A one-dimensional atom A₂BC with contact forces

The real line holds two bosons A of mass 3 and charge −1, one particle B of mass 2 and charge 1 and a fixed centre C of charge 1. H = Σpᵢ²/2mᵢ + Σgᵢⱼδ(xᵢ − xⱼ) over six pairs (ħ = 1), with the charges' products g(AA) = 1, g(AB) = −1, g(AC) = −1 and g(BC) = 1. Is A₂BC stable, and where is the bottom E of its spectrum?

Decimal bounds, including those on the margin of stability, are rounded outwards (lower ones down, upper ones up). Percentages come from the printed bounds.

A pair of reduced mass μ has the cusp exp(−κ|x|), with κ = −μg: κ(AA) = −1 × 3/2 = −3/2, κ(AB) = 1 × 6/5 = 6/5, κ(AC) = 1 × 3 = 3 and κ(BC) = −1 × 2 = −2. So AB is bound at −½ × 6/5 × 1 = −3/5 and AC is bound at −½ × 3 × 1 = −3/2.

Share each particle's kinetic energy equally among its attractive pairs (two for A, two for B), which then have reduced masses μ(AB) = 12/5 and μ(AC) = 6. Dropping the AA and BC repulsion leaves E ≥ −Σμg²/2 = −42/5 = −8.4000.

Barta: E is at least the least Hψ/ψ of any positive ψ. The product ψ of the six cusps cancels every δ, and decays in each gap at the rate a = Σκ of the pairs spanning it. With vᵢ = −∂ᵢ ln ψ/mᵢ, the six orderings up to reflection have
ordering | a | v | Hψ/ψ = −Σ½mv² | probability
AABC | 27/10, 42/5, 4 | −9/10, −19/10, 11/5, 0 | −243/200 − 1083/200 − 121/25 = −1147/100 | 9/2176
AACB | 27/10, 42/5, 2/5 | −9/10, −19/10, 0, 1/5 | −243/200 − 1083/200 − 1/25 = −667/100 | 45/1088
ABAC | 27/10, 7/10, 4 | −9/10, 1, −11/10, 0 | −243/200 − 1 − 363/200 = −403/100 | 27/544
ABCA | 27/10, 7/10, 27/10 | −9/10, 1, 0, 9/10 | −243/200 − 1 − 243/200 = −343/100 | 5/68
ACAB | 27/10, 7/10, 2/5 | −9/10, 0, 1/10, 1/5 | −243/200 − 3/200 − 1/25 = −127/100 | 135/272
BAAC | 2/5, 7/10, 4 | −1/5, −1/10, −11/10, 0 | −1/25 − 3/200 − 363/200 = −187/100 | 729/2176
The least value, in AABC, proves E ≥ −1147/100 = −11.4700. The probabilities go as 1/Πa, and averaging gives E ≤ −691/340 ≤ −2.0323.

The v need not be a gradient. Squaring ∂ᵢ + mᵢvᵢ proves E ≥ −max Σ½mv² whenever the separation speeds of two neighbours, before and after their exchange, add up to at least −2g: −2 for AA, 2 for AB, 2 for AC and −2 for BC. The centre C keeps v = 0. The optimum rounds to this, with v reversed and negated in mirror images.
ordering | v | Σ½mv²
AABC | 0, −0.94, 1.4, 0 | 3.2854
AACB | −0.42, −1.42, 0, 0 | 3.2892
ABAC | −1.08, −0.56, −0.9, 0 | 3.2782
ABCA | −0.63, 0.93, 0, 1.1 | 3.27525
ACAB | −1.07, 0, 0.58, 1.02 | 3.26235
BAAC | −1.41, 0.07, −0.93, 0 | 3.2928
In ABCA, for instance, AB has 1.56 + 0.44 = 2 with BACA, BC has −0.93 − 0.93 = −1.86 with ACBA and CA has 1.1 + 0.9 = 2 with ABAC. Hence E ≥ −3.2928.

For an upper bound, let the rate in a gap depend freely on the two groups that it separates: a = 2.8 for A–ABC, 1.4 for B–A₂C, 4.8 for C–A₂B, 7.3 for A₂–BC and 2 for AB–AC.
ordering | probability, rounded to sum to 1 | v | Σ½mv² | contacts Σga
AABC | 0.0293 | −14/15, −1.5, 1.25, 0 | 6.244 | 2.8 − 7.3 + 4.8 = 0.3
AACB | 0.1004 | −14/15, −1.5, 0, 0.7 | 5.172 | 2.8 − 7.3 + 1.4 = −3.1
ABAC | 0.1069 | −14/15, 0.4, −14/15, 0 | 2.773 | −2.8 − 2 − 4.8 = −9.6
ABCA | 0.1832 | −14/15, 0.4, 0, 14/15 | 2.773 | −2.8 + 2 − 2.8 = −3.6
ACAB | 0.3664 | −14/15, 0, 0.2, 0.7 | 1.857 | −2.8 − 2 − 1.4 = −6.2
BAAC | 0.2138 | −0.7, −0.2, −14/15, 0 | 1.857 | −1.4 + 2 − 4.8 = −4.2
The unrounded entries give E ≤ −2.5740, and sums of 3, 8 and 24 such functions, with identical particles told apart and then symmetrized, give −2.6302, −2.6779 and −2.7088 (1.3 s).

Against E ≤ −2.7088, relative gaps are 210% for shared kinetic energy, 323% for Barta and 21% for the unrounded v, whose bound is −3.2788 (10 ms). Dropping the AA repulsion lowers that to −4.303. Dropping the BC repulsion lowers that to −3.893. Uncertified, the optimum's multipliers (and the trial state) give probability 0.213 (0.343) to ACAB, 0.234 (0.181) to ABCA and 0.127 (0.171) to BAAC, the trial state's three likeliest orderings, while ⟨δ⟩ is 0.51 (0.75) for AA, 1.27 (1.06) for AB, 2.26 (2.31) for AC and under 0.01 (0.60) for BC.

The same bound on the fragments gives thresholds of −21/10 for AB + AC, at least −2.0834 for B + A₂C, at least −2.0346 for A + ABC, at least −1.1459 for C + A₂B and 0 for A₂ + BC. So A₂BC is stable, by at least 0.6088 and at most 1.1788, against AB + AC.